Second-order bounds on the dipole moment μ_z of cyclopentanone

Cyclopentanone, C₅H₈O, has the SMILES O=C1CCCC1, whose order numbers its heavy atoms. The conformer taken has these (x, y, z) in Å and their images under (x, y) → (−x, −y): O1 (0, 0, 2.57), C2 (0, 0, 1.36), C3 (0.11, 1.24, 0.46), C4 (−0.24, 0.74, −0.95), H on C3 (−0.52, 2.05, 0.84), H on C3 (1.15, 1.59, 0.51), H on C4 (0.22, 1.33, −1.74), H on C4 (−1.33, 0.77, −1.10). Ĥ is the Coulomb Hamiltonian of 34 electrons (12 more are frozen) in 18 orbitals: 5a² 6a² 3b² 7a² 4b² 8a² 5b² 9a² 6b² 10a² 7b² 11a² 8b² 12a² 13a² 9b² 10b² of Hartree–Fock (RHF) in cc-pVDZ, and the lowest of the 15 virtual combinations closest to the STO-3G space. Its rounded integrals define a finite-basis problem, not the continuum one. Energies are in Eh, with totals counted from E(RHF) = −268.884 Eh. The Fock levels are 5a −1.382 (65% on O1), 6a −1.127, 3b −0.989 (26% on H), 7a −0.936 (22% on H), 4b −0.808 (36% on H), 8a −0.731 (23% on H), 5b −0.667 (32% on H), 9a −0.660 (44% on O1), 6b −0.591, 10a −0.591, 7b −0.563 (31% on H), 11a −0.554 (21% on O1), 8b −0.506 (26% on H), 12a −0.489, 13a −0.479 (45% on H), 9b −0.472 (48% on O1), 10b −0.390 (52% on O1) and 11b 0.244 (59% on C2). Percentages are uncertified weights of orbitals on atoms (all H together) and, below, of vectors in excitations i → a of the RHF determinant (only the largest are listed).

ψ is the lowest of 90 ¹A states (in C₂), and A is the dipole moment μ_z, Σqz over all charges q, about the centre of nuclear charge (in D). Operators are projected on these states. Enclose ⟨A⟩ in ψ with a width quadratic in the error of the trial states φ: the normalized Møller–Plesset wavefunctions through a given order. A sharp floor under the second level may be used. Bounds are rounded outwards. Widths are taken from the printed bounds; other table entries, intermediate steps and diagnostics use unrounded values.

As exceptions, shares of the width and ratios quoted in the text come from the printed numbers. The bound s on the sine of φ's angle to ψ is rounded up.

The one-electron matrix of A has the rounded eigenvalues −11.73, −10.07, −9.9, −7.78, −4.27, −2.72, −2.28, −1.26, −1.15, −0.28, −0.22, 3.21, 3.35, 6.68, 7.05, 7.07, 9.31, 9.39, and the frozen electrons add −3.45. Filling the unrounded ones from either end with 17 pairs gives A₋ = −33.5 ≤ A ≤ A₊ = 8.9. The second ¹A level (84% 10b → 11b), rounded down, is β = 0.196. A verified Cholesky factorization of Ĥ − β plus a rank-one term proves that only ψ lies below it (this step needs the whole matrix, and is not timed below). Let E and a be the means in φ, r = (Ĥ − E)φ, σ = ‖r‖ and f = (A − a)φ. By Temple and Eckart, the sine of φ's angle to ψ is at most s = σ/√(σ² + (β − E)²).

For x ⊥ φ, subtracting [Ĥ, |x⟩⟨φ| − |φ⟩⟨x|] from A leaves ⟨A⟩ unchanged since ψ is an eigenstate (the hypervirial theorem). In φ, the mean becomes a′ = a − 2⟨r, x⟩ and the spread ρ = ‖f − Kx‖, where K is Ĥ − E projected off φ. Splitting ψ along and across φ then puts ⟨A⟩ between a′ ∓ 2sρ + s²(A∓ − a′ ∓ 2σ‖x‖), and solving Kx ≈ f removes the term linear in s.

Order 3 has E = −0.0259 and σ = 0.01083, so s = 0.01083/√(0.01083² + 0.2219²) ≈ 0.0488. It has a = −2.997, ‖f‖ = 3.458 and ⟨r, f⟩ = −0.0210. On f, K has mean 0.49740 and root mean square 0.50488, so the best multiple is x = (0.49740/0.50488²) f = 1.95 f, with ρ = 3.458×√(1 − (0.49740/0.50488)²) ≈ 0.593. With x minimizing ρ among m vectors f, Kf, …:
m | ms | ρ | ‖x‖ | a′ | 2sρ | lower | upper
0 | – | 3.46 | 0 | −2.997 | 0.337 | −3.41 | −2.63
1 | 0.7 | 0.593 | 6.75 | −2.915 | 0.0578 | −3.05 | −2.82
2 | 3 | 0.245 | 7.00 | −2.907 | 0.0238 | −3.01 | −2.85
4 | 5 | 0.0436 | 7.08 | −2.904 | 0.00425 | −2.99 | −2.87
8 | 7 | 0.00632 | 7.09 | −2.905 | 0.000616 | −2.98 | −2.87
16 | 10 | 3.16×10⁻⁶ | 7.09 | −2.905 | 3.08×10⁻⁷ | −2.98 | −2.87

At m = 4 the bounds are −2.904 − 0.00425 − 0.00238×(30.60 + 0.15) and −2.904 + 0.00425 + 0.00238×(11.80 + 0.15). The two terms in ρ are then 7.1% of the width, against 86% at m = 0. The last x is 82% 9b → 11b and 9.1% 7b → 11b, and its largest contributions to a′ − a are 0.050 (9b → 11b), 0.013 (9b² → 11b²) and 0.012 (7b 9b → 11b²).

Diagonalization gives −2.90476, from which these errors are counted. Each row uses the first m within 15% of its best width, and the last column divides its width by 0.433, the distance from RHF's −3.338 to the uncertified true −2.905 (A₋ or A₊ marks a bound no better than that):
φ | dimension | σ | s | error of a | of the last a′ | width at m = 0 | m used | lower | upper | relative width
RHF | 1 | 0.165 | 0.644 | −0.43 | −0.060 | 28 | 2 | −18 | 4 | 51
order 1 | 90 | 0.0572 | 0.255 | −0.38 | −1.3×10⁻⁵ | 6.5 | 2 | −5.2 | −1.9 | 7.6
order 2 | 90 | 0.0247 | 0.111 | −0.20 | 0.00065 | 2.2 | 4 | −3.30 | −2.74 | 1.3
order 3 | 90 | 0.0108 | 0.0488 | −0.092 | 0.00017 | 0.78 | 4 | −2.99 | −2.87 | 0.28
order 4 | 90 | 0.00464 | 0.0209 | −0.039 | 2.9×10⁻⁵ | 0.32 | 8 | −2.919 | −2.899 | 0.046
order 6 | 90 | 0.000725 | 0.00327 | −0.0053 | 1.8×10⁻⁷ | 0.046 | 16 | −2.90509 | −2.90463 | 0.0011

From order 1 to order 6, s falls 78-fold, the plain width 140-fold and the corrected one 7200-fold. The RHF value, −3.337911, is first excluded by order 2, and order 6 proves that correlation in this space raises ⟨A⟩ by 0.43282 to 0.43329 D. ⟨A⟩ is negative, as order 1 is the first to prove. Of the uncertified shift, 0.433, changes of occupation (chiefly 5b −0.002, 6b −0.003, 7b −0.012, 9b −0.035 and 11b +0.055) supply −0.126. The other 0.559 is off-diagonal, A_pq times the density matrix, with its largest terms from 9b–11b (2×2.50×0.0489 ≈ 0.24), 7b–9b (2×4.18×0.0204 ≈ 0.17) and 5b–7b (2×4.96×0.00503 ≈ 0.050).

Changing O1–C2 from 1.21 Å (moving its two sides rigidly), with new orbitals, order 6 gives:
O1–C2 | RHF | range | s | m | ρ | a′ | lower | upper
1.10 Å | −2.5 | [−32.2, 9.3] | 0.0018 | 16 | 1.5×10⁻⁶ | −2.23055 | −2.23065 | −2.23051
1.40 Å | −4.6 | [−34.9, 8.8] | 0.0087 | 8 | 0.0082 | −3.7604 | −3.7629 | −3.7593
1.60 Å | −5.72 | [−35.3, 9.8] | 0.017 | 8 | 0.0071 | −4.603 | −4.612 | −4.599
1.90 Å | −6.01 | [−33.5, 13.5] | 0.0022 | 16 | 2.1×10⁻⁵ | −5.93487 | −5.93499 | −5.93477

So ⟨A⟩ falls at each step from 1.10 Å to 1.90 Å.